The 6gσ level of CH⁶⁺ at R = 4 bohr

An electron in ℝ³ has H = −½Δ − 6/r_A − 1/r_B in atomic units, with A and B fixed 4 apart. In ξ = (r_A+r_B)/4 and η = (r_B−r_A)/4, 6gσ has axial angular momentum m = 0, one node in ξ and 4 nodes in η. We enclose the 6gσ eigenvalue E.

Bounds are rounded outwards (lower ones down, upper ones up). Gaps and percentages come from the printed numbers, unless stated otherwise.

At R = 0 the level is the 6g state of charge 7, at −49/72. 2sσ, 3pσ, 4dσ, 5fσ and 6gσ never cross, so at large R they end at −9/2 (n = 2 on A), −2 (n = 3 on A), −9/8 (n = 4 on A), −18/25 (n = 5 on A) and −1/2 (n = 6 on A), 6gσ with parabolic numbers n₁ = 1, n₂ = 4.

With E = −(1/8)p², 2r_Ar_B(H−E) splits into
X = −∂(ξ²−1)∂ + p²(ξ²−1) − 28ξ on ξ > 1 and Y = −∂(1−η²)∂ + p²(1−η²) − 20η on |η| < 1.
Let α be X's second eigenvalue, and β Y's fifth. Both grow with p, and they cancel at the p of 6gσ. So any p and λ with α ≥ λ ≥ −β prove E ≥ −(1/8)p², and the reverse inequalities prove the reverse.

For a lower bound take p = 2.51 and λ = −25.65, and put ν = 28/2p = 1400/251 and x = 5.02(ξ−1). Expand in Laguerre functions, f = e^(−x/2) Σ cₖLₖ(x). X is the diagonal 10.04(k+1/2) − ν(ν−1) − 28, plus D†D with D = x d/dx + x/2 − 1149/251. D†D is a sum of squares that link neighbouring k. Dropping the squares that reach k ≥ 5 can only lower X + 25.65. It leaves a diagonal tail ≥ 27.3 and this form, exact in the proof and rounded here:
−22.86c₀² − 12.82c₁² − 2.783c₂² + 7.257c₃² + 17.30c₄² + (4.578c₀ + c₁)² + (3.578c₁ + 2c₂)² + (2.578c₂ + 3c₃)² + (1.578c₃ + 4c₄)².
Gaussian elimination, here and below on the exact form, gives the pivots −1.91 (c₀), 12.0 (c₁), 3.58 (c₂), 2.05 (c₃), 13.8 (c₄). Each negative one counts an eigenvalue under λ, and with one negative pivot, α ≥ −25.65.

On series Σ (2l+1)uₗPₗ(η) of Legendre polynomials, Y − 25.65 has the form Σ [(2l+1)(l²+l−45.65)uₗ² + 20(l+1)(uₗ−uₗ₊₁)² + 6.3001(l+1)(l+2)(uₗ−uₗ₊₂)²/(2l+3)]. Dropping the squares that reach l ≥ 10 leaves a tail ≥ 64.35 and this symmetric 10×10 band matrix:
l | diagonal | to l+1 | to l+2 | pivot
0 | −21.45 | −20 | −4.200 | −21.4
1 | −63.39 | −40 | −7.560 | −44.7
2 | −83.25 | −60 | −10.80 | −53.3
3 | −73.99 | −80 | −14.00 | −18.2
4 | −22.87 | −100 | −17.18 | 241
5 | 82.20 | −120 | −20.35 | 83.8
6 | 253.3 | −140 | −23.52 | 70.5
7 | 502.3 | −160 | −26.68 | 87.8
8 | 811.5 | −180 | – | 269
9 | 1049 | – | – | 817
With 4 negative pivots, β ≥ 25.65 and E ≥ −(1/8)(2.51)² ≥ −0.7876.

For an upper bound keep every square, but set the coefficients with k ≥ 5 or l ≥ 10 to zero, which can only raise α and β. At p = 2.5, λ = −25.7 and ν = 28/5, X + 25.7 gives
−23.06c₀² − 13.06c₁² − 3.06c₂² + 6.94c₃² + 16.94c₄² + (4.6c₀ + c₁)² + (3.6c₁ + 2c₂)² + (2.6c₂ + 3c₃)² + (1.6c₃ + 4c₄)² + (0.6c₄)²,
with pivots −1.90 (c₀), 12.0 (c₁), 3.39 (c₂), 0.570 (c₃), −38.5 (c₄), so α < −25.7. Y − 25.7 gives Σ [(2l+1)(l²+l−45.7)uₗ² + 20(l+1)(uₗ−uₗ₊₁)² + 6.25(l+1)(l+2)(uₗ−uₗ₊₂)²/(2l+3)]:
l | diagonal | to l+1 | to l+2 | pivot
0 | −21.53 | −20 | −4.167 | −21.5
1 | −63.6 | −40 | −7.5 | −45.0
2 | −83.62 | −60 | −10.71 | −53.8
3 | −74.51 | −80 | −13.89 | −19.1
4 | −23.54 | −100 | −17.05 | 229
5 | 81.38 | −120 | −20.19 | 80.7
6 | 252.3 | −140 | −23.33 | 61.5
7 | 501.2 | −160 | −26.47 | 20.6
8 | 840.0 | −180 | – | −1625
9 | 1281 | – | – | 1382
With 5 negative pivots, β < 25.7 and E < −0.7812.

Keeping N Laguerre and L Legendre terms, and tuning p, gives these bounds on E. The spreads are the distances between the two bounds on α, and on β, at the true p.
N | L | α spread | β spread | lower | upper | gap/(−E) | time
0 | 0 | – | – | −3.60 | none | – | 5 ms
3 | 6 | 2 | 6 | −1.01 | −0.65 | 46% | 8 ms
4 | 8 | 0.1 | 0.5 | −0.804 | −0.779 | 3.2% | 8 ms
5 | 10 | 0.0007 | 0.004 | −0.78453 | −0.78435 | 0.023% | 8 ms
6 | 12 | 1×10⁻⁶ | 6×10⁻⁶ | −0.78437496 | −0.78437467 | 3.7×10⁻⁵% | 8 ms
8 | 14 | 4×10⁻¹⁰ | 3×10⁻⁹ | −0.78437470104 | −0.78437470088 | 2.0×10⁻⁸% | 9 ms
The first row, with no squares, solves 6p + 14/p − 196/p² = 28. With long cuts but one whole group of squares omitted, the bound is −2.09 without 20(1−η) (166% too low), −1.14 without D†D (45% too low) and −0.922 without p²(1−η²) (18% too low).

Uncertified, the eigenfunctions of X and Y for 6gσ have ⟨ξ⟩ = 1.727, ⟨ξ²⟩ = 3.674, ⟨η⟩ = −0.287 and ⟨η²⟩ = 0.558. So ⟨1/r_A⟩ = (1/2)(1.727 − 0.287)/(3.674 − 0.558) = 0.231, ⟨1/r_B⟩ = (1/2)(1.727 + 0.287)/(3.674 − 0.558) = 0.323. Their unrounded values give ⟨−½Δ⟩ = 0.925 and, by the virial theorem, dE/dR = −0.035.

Stretching CH⁶⁺ in 6gσ, cuts that reach a gap of 0.01% before rounding give:
R | p | N | L | E
2 | 1.2 | 6 | 9 | [−0.69930, −0.69929]
4 | 2.5 | 5 | 11 | [−0.78440, −0.78436]
6 | 3.8 | 5 | 12 | [−0.78250, −0.78246]
10 | 5.7 | 5 | 15 | [−0.65919, −0.65917]
15 | 8.1 | 5 | 17 | [−0.58928, −0.58922]
30 | 16 | 4 | 24 | [−0.53867, −0.53864]
At R = 4 the level is below both its limits, so neither −49/72 nor −1/2 bounds it from below.